A moment hierarchy for spins 1 on an 18-site fragment of the face-centred cubic lattice

All 18 sites have spin s = 1. H = Σ J Sᵢ·Sⱼ over 35 bonds:
J = 1 on 1–3, 1–5, 1–6, 1–8, 2–4, 2–6, 2–7, 2–9, 3–5, 3–8, 4–7, 4–9, 5–8, 5–12, 6–8, 6–9, 6–13, 7–9, 7–14, 10–12, 10–13, 10–15, 10–17, 11–13, 11–14, 11–16, 11–18, 12–15, 12–17, 13–17, 13–18, 14–16, 14–18, 15–17, 16–18
It has 3.9×10⁸ states and 64 site symmetries. Enclose its ground-state energy E₀.

Bounds are rounded outwards (lower ones down, upper ones up). Gaps and percentages come from the printed bounds.

Luttinger–Tisza. As a matrix, J + diag(μ) ⪰ 0 for μ = 2 on {1,2,5,7…12,14,17,18}, 1 on {3,4,15,16} and 5 on {6,13}. Then H + ½Σ μSᵢ² is a sum of squares, and E₀ ≥ −½Σ μ s(s+1) = −½(12×2×2 + 4×1×2 + 2×5×2) ≥ −38.000. With s² instead, unentangled states have ⟨H⟩ ≥ −19.000.

Or split H into solvable pieces and their symmetry images, and add up the minima. S(A) sums the spins on the sites A:
  0.5 S₆·S(1,2,8,9,13) ≥ −0.5×1×(5 + 1) = −3; likewise S₁₃·S(6,10,11,17,18)
  0.5 S₆·S(1,2,8,9) ≥ −0.5×1×(4 + 1) = −2.5; likewise S₁₃·S(10,11,17,18)
  0.5 S(1,3,5,8)² ≥ 0; likewise S(2,4,7,9)², S(10,12,15,17)² and S(11,14,16,18)²
  S₅·S₁₂ ≥ −1×(1 + 1) = −2; likewise S₇·S₁₄
Pairs in several pieces get their full J: 2×0.5 = 1 on 1–6, 6–13 (and pairs equivalent by symmetry). Subtract the squares' s(s+1) terms, 8×2 = 16. So E₀ ≥ −2×3 − 2×2.5 − 2×2 − 16 = −31. Luttinger–Tisza's optimum would make 0.5 S₆·S(1,2,8,9,13) ≈ −5.0, below its minimum.

Singlets on 1–8, 2–9, 3–5, 4–7, 6–13, 10–17, 11–18, 12–15, 14–16 give E₀ ≤ −9×2 = −18.

Matrix-product states of spin 0 keeping 10, 30 and 100 multiplets (2 s) certify E₀ ≤ −26.202, −26.229 and −26.229. From below, minimize ⟨H⟩ over moments that obey ⟨O†O⟩ ≥ 0 for O in a growing span of operators, and two commutator conditions that any ground state meets. Quadratics are Sᵢ·Sⱼ, Sᵢ×Sⱼ and the symmetric traceless tensors SᵢᵃSⱼᵇ (also with i = j). Gaps are relative to the best trial energy, −26.229:
  the identity and the 18 spins, which is Luttinger–Tisza with the best μ (29 moments, <0.1 s): E₀ ≥ −38.000, gap 45%
  + quadratics on the 35 bonds (302 moments, 0.2 s): E₀ ≥ −27.019, gap 3.0%
  + quadratics on 71 pairs within distance 2 (727 moments, 0.8 s): E₀ ≥ −26.688, gap 1.7%
  + quadratics on all 153 pairs (1317 moments, 4 s): E₀ ≥ −26.580, gap 1.3%
  + ⟨[H, Sᵢ·Sⱼ×Sₖ]⟩ = 0 (1317 moments, 4 s): E₀ ≥ −26.552, gap 1.2%
  + ⟨[O†, [H, O]]⟩ ≥ 0 (1317 moments, 10 s): E₀ ≥ −26.471, gap 0.92%
  + Sᵢ(Sⱼ·Sₖ) and Sᵢ·Sⱼ×Sₖ on connected sites (3735 moments, 34 s): E₀ ≥ −26.292, gap 0.24%
So −1.4607 ≤ E₀/18 ≤ −1.4571. Entanglement gains at least −19 + 26.229 = 7.229, and the enclosure's width, 0.063, is 0.87% of that.

The quadratics gain 11.42 in reaching −26.580. That bound falls to −27.391 (7% of the gain lost) without Sᵢ·Sⱼ, falls to −30.864 (38% of the gain lost) without Sᵢ×Sⱼ and falls to −26.588 (under 1% of the gain lost) without the tensors.

Uncertified mean ⟨Sᵢ·Sⱼ⟩ in the last relaxation (trial state in brackets), for 59 of the 153 pairs:
  distance 1: −1.441 (−1.440) on 8 pairs like 1–3, −1.157 (−1.157) on 8 pairs like 1–5, −1.125 (−1.124) on 8 pairs like 1–6, 1.000 (1.000) on 4 pairs like 1–8, 0.816 (0.829) on 4 pairs like 3–5, −1.401 (−1.399) on 2 pairs like 5–12, −0.972 (−0.971) on 6–13
  distance 2: 0.728 (0.733) on 8 pairs like 1–2
  distance 3: −0.724 (−0.731) on 8 pairs like 1–4
  distance 4: 0.578 (0.594) on 8 pairs like 1–14
The pieces' gap of 18% arises as the trial state's unrounded correlations give 0.5 S₆·S(1,2,8,9,13) ≈ −2.73 against −3, 0.5 S₆·S(1,2,8,9) ≈ −2.25 against −2.5, 0.5 S(1,3,5,8)² ≈ 0.63 against 0 and S₅·S₁₂ ≈ −1.40 against −2.

With ⟨H⟩ at most the trial energy, quadratics and commutators certify that in any ground state ⟨Sᵢ·Sⱼ⟩, averaged over the 4 pairs like 1–8, is in [0.784, 1], out of [−2, 1]. Likewise S(S+1) ≤ 2, so the total spin is at most 1.